Local energies for Rydberg atoms with blockade on a tree of five sites

The bonds ⟨ij⟩ are 1–2, 2–3, 2–4, 4–5. Each atom is 0 or 1 (excited, at energy δ), and bonded atoms are never both excited. Each allowed flip has amplitude −g. Enclose the lowest eigenvalue E₀ for
  g = 1 on site 2 and 2 elsewhere; δ = 2 on sites 2, 5 and 1 elsewhere

Bounds are rounded outwards (lower ones down, upper ones up). Percentages come from the rounded numbers as printed.

No off-diagonal element is positive, so by Perron–Frobenius some ground state is nonnegative and has every symmetry. Up to the site permutation (1 3), the amplitudes (with their weights) are ψ₁ on 00000 (1), ψ₂ on 10000 (2), ψ₃ on 01000 (1), ψ₄ on 00010 (1), ψ₅ on 00001 (1), ψ₆ on 10100 (1), ψ₇ on 10010 (2), ψ₈ on 10001 (2), ψ₉ on 01001 (1), ψ₁₀ on 10110 (1), ψ₁₁ on 10101 (1). The weight w counts the configurations that share an amplitude. H is symmetric for the squared norm Σ wψ², and ⟨H⟩ = Σ wψ(Hψ)/Σ wψ². On the amplitudes, H acts as
  (Hψ)₁ = −4ψ₂ − ψ₃ − 2ψ₄ − 2ψ₅
  (Hψ)₂ = −2ψ₁ + ψ₂ − 2ψ₆ − 2ψ₇ − 2ψ₈
  (Hψ)₃ = −ψ₁ + 2ψ₃ − 2ψ₉
  (Hψ)₄ = −2ψ₁ + ψ₄ − 4ψ₇
  (Hψ)₅ = −2ψ₁ + 2ψ₅ − 4ψ₈ − ψ₉
  (Hψ)₆ = −4ψ₂ + 2ψ₆ − 2ψ₁₀ − 2ψ₁₁
  (Hψ)₇ = −2ψ₂ − 2ψ₄ + 2ψ₇ − 2ψ₁₀
  (Hψ)₈ = −2ψ₂ − 2ψ₅ + 3ψ₈ − 2ψ₁₁
  (Hψ)₉ = −2ψ₃ − ψ₅ + 4ψ₉
  (Hψ)₁₀ = −2ψ₆ − 4ψ₇ + 3ψ₁₀
  (Hψ)₁₁ = −2ψ₆ − 4ψ₈ + 4ψ₁₁
The row sums are −9, −7, −1, −5, −5, −6, −4, −3, 1, −3, −2, so E₀ ≥ −9 (Gershgorin).

For any positive ψ, the lowest level is a weighted average of the entry-by-entry ratios Hψ/ψ, as the overlap of ψ with that nonnegative ground state shows. So the least ratio is a lower bound (Barta), while ⟨H⟩ is an upper bound. ψ = (6, 4, 1, 4, 3, 3, 3, 2, 1, 2, 2) gives Hψ = (−31, −24, −6, −20, −15, −18, −14, −12, −1, −12, −6), with ratios of about −5.17, −6, −6, −5, −5, −6, −4.67, −6, −1, −6, −3. The least gives E₀ ≥ −6, and ⟨H⟩ = (−186 − 192 − 6 − 80 − 45 − 54 − 84 − 48 − 1 − 24 − 12)/(36 + 32 + 1 + 16 + 9 + 9 + 18 + 8 + 1 + 4 + 4) = −122/23 ≤ −5.3043.

ψ = (18, 14, 3, 11, 9, 11, 9, 7, 2, 7, 6) gives Hψ = (−99, −76, −16, −61, −48, −60, −46, −37, −7, −37, −26), with ratios of about −5.5, −5.43, −5.33, −5.55, −5.33, −5.45, −5.11, −5.29, −3.5, −5.29, −4.33. The least gives E₀ ≥ −61/11 ≥ −5.5455, and ⟨H⟩ = (−1782 − 2128 − 48 − 671 − 432 − 660 − 828 − 518 − 14 − 259 − 156)/(324 + 392 + 9 + 121 + 81 + 121 + 162 + 98 + 4 + 49 + 36) = −7496/1397 ≤ −5.3657.

Hence −5.5455 ≤ E₀ ≤ −5.3657, a gap of 3.4% of the trial energy's depth below the best unsymmetrized configuration (at 0). Numerically (uncertified) E₀ ≈ −5.3731, so the lower bound has 96% of the slack.